Cutting 2-phenylnaphthalene into fragments: lower bounds in the extended Hubbard model

The molecule is C₁₆H₁₂, with the SMILES c1ccc(-c2ccc3ccccc3c2)cc1. Its 16 carbons, numbered in that order, have one π orbital each, and the 18 bonds are 1–2–…–14, 15–16, 1–16, 4–15, 5–14 and 8–13. The Hamiltonian is H = −t Σ hᵢⱼ + U Σ nᵢ↑nᵢ↓ + V Σ (nᵢ − 1)(nⱼ − 1), where hᵢⱼ = Σσ (c†ᵢσ cⱼσ + h.c.) hops along a bond. Here t = 1, U = 12 and V = 1.5 on the bonds, so energies are in units of t.

We bound E₀, the lowest energy of this finite lattice model with 16 π electrons, using interacting pieces of at most six atoms.

Bounds are rounded outwards (lower ones down, upper ones up). Gaps and percentages come from the printed numbers.

From above, the best determinant found, which breaks spin symmetry with |n↑ − n↓| up to 0.96, gives −3.382 and a matrix-product state of bond dimension 200 gives E₀ ≤ −4.476, with a hopping energy of −8.67. For a lower bound, put xᵢ = nᵢ − 1 and qᵢ = xᵢ²/2. Since Σxᵢ = 0, the on-site terms equal 12Σqᵢ. If H is cut into pieces, E₀ is at least the sum of their lowest eigenvalues, each taken over all electron numbers N and spins S (Anderson's bound).

Start with the stars (an atom and its neighbours). Each term is shared equally among those of the 16 pieces that contain it. Like pieces share a row.

piece | how many | N, S | energy ≥
−(1/2)(h₁₂ + h₂₃) + 4(q₁ + q₂ + q₃) + (3/4)(x₁x₂ + x₂x₃) | 5 | 3, 1/2 | −0.42154
−(1/2)(h₂₃ + h₃₄) + 4(q₂ + q₃) + 3q₄ + (3/4)(x₂x₃ + x₃x₄) | 6 | 3, 1/2 | −0.45436
−(1/2)(h₃₄ + h₄₅ + h₄,₁₅) + 4(q₃ + q₁₅) + 3(q₄ + q₅) + (3/4)(x₃x₄ + x₄x₅ + x₄x₁₅) | 4 | 4, 1 | −0.66794
−(1/2)(h₅,₁₄ + h₁₃,₁₄) + 3(q₅ + q₁₃) + 4q₁₄ + (3/4)(x₅x₁₄ + x₁₃x₁₄) | 1 | 3, 1/2 | −0.48517

So E₀ ≥ −5×0.42154 − 6×0.45436 − 4×0.66794 − 0.48517 = −7.99079. The pieces' ground states disagree: ⟨h₃₄⟩ is 0.71 in {3, 4, 5, 15} but 0.93 in {2, 3, 4} (the symmetry-averaged trial state has 0.49), and ⟨q₅⟩ is 0.036 in {5, 13, 14} but 0.091 in {4, 5, 6, 14} (the trial state has 0.029). Moving a little of a term to the piece where it contributes the higher energy raises the sum.

The next table tunes the shares, then adds a free-electron piece that spans the whole graph (its minimum is −Σ|one-electron levels|), and then lets overlapping pieces trade terms Sᵢ·Sⱼ, xᵢxⱼ and longer hops that cancel in the sum. A linking piece is a bond that those rings miss, with its neighbours if that makes at most six.

pieces | how many | atoms in each | equal | tuned | free piece | trades | gap/hopping energy | seconds
bonds | 18 | 2 | −15.561 | −15.363 | −14.336 | −14.336 | 114% | 0.8
stars | 16 | 3–4 | −7.991 | −5.591 | −5.591 | −5.549 | 12% | 2.6
connected triples | 24 | 3 | −8.796 | −6.572 | −6.572 | −6.556 | 24% | 4.3
hexagons with linking pieces | 4 | 6 | −6.041 | −5.278 | −5.278 | −5.244 | 8.9% | 13
connected sets of four | 36 | 4 | −8.244 | −5.271 | −5.271 | −5.102 | 7.2% | 27
bonds with all their neighbours | 18 | 4–6 | −7.359 | −5.042 | −5.042 | −4.921 | 5.1% | 26

For the bonds with all their neighbours, the three steps remove 80%, 0% and 4% of the equal shares' gap. The connected sets of four end above the hexagons with linking pieces, although the latter have up to six atoms.

Here is a whole certificate on the hexagons with linking pieces, with the shares from the column “tuned” rounded. A piece's slack is its mean in the trial state less its bound.

piece | copies | N, S | energy ≥ | slack
−(h₁₂ + h₁,₁₆ + h₂₃ + h₁₅,₁₆) − 0.7(h₃₄ + h₄,₁₅) + 12(q₁ + q₂ + q₁₆) + 11.4(q₃ + q₁₅) − 0.4q₄ + 1.5(x₁x₂ + x₁x₁₆ + x₂x₃ + x₁₅x₁₆) − 1.2(x₃x₄ + x₄x₁₅) | 1 | 6, 0 | −1.483 | 0.027
−0.3(h₃₄ + h₄,₁₅ + h₅,₁₄) − h₄₅ − 0.6h₅₆ + 0.6(q₃ + q₁₅) + 12.4q₄ + 12.3q₅ + 1.2q₆ + 2.7(x₃x₄ + x₄x₁₅) + 1.5x₄x₅ + 0.5x₅x₆ + 2.1x₅x₁₄ | 1 | 5, 1/2 or 7, 1/2 | −0.611 | 0.149
−0.4h₅₆ − 0.7h₅,₁₄ − (h₆₇ + h₇₈ + h₁₃,₁₄) − 0.5h₈,₁₃ − 0.3q₅ + 10.8q₆ + 12(q₇ + q₁₄) + 5.9q₈ + 6.4q₁₃ + x₅x₆ − 0.6x₅x₁₄ + 1.5(x₆x₇ + x₇x₈ + x₁₃x₁₄) + 1.2x₈x₁₃ | 1 | 6, 0 | −1.498 | 0.321
−(h₈₉ + h₉,₁₀ + h₁₀,₁₁ + h₁₁,₁₂ + h₁₂,₁₃) − 0.5h₈,₁₃ + 6.1q₈ + 12(q₉ + q₁₀ + q₁₁ + q₁₂) + 5.6q₁₃ + 1.5(x₈x₉ + x₉x₁₀ + x₁₀x₁₁ + x₁₁x₁₂ + x₁₂x₁₃) + 0.3x₈x₁₃ | 1 | 6, 0 | −1.703 | 0.322

So E₀ ≥ −1.483 − 0.611 − 1.498 − 1.703 = −5.295. The slacks add up to 0.819, which is this certificate's gap, and 39% of that lies in the piece on {8, 9, 10, 11, 12, 13}. The best entry in the table of all the cuts gives −4.921 ≤ E₀ ≤ −4.476.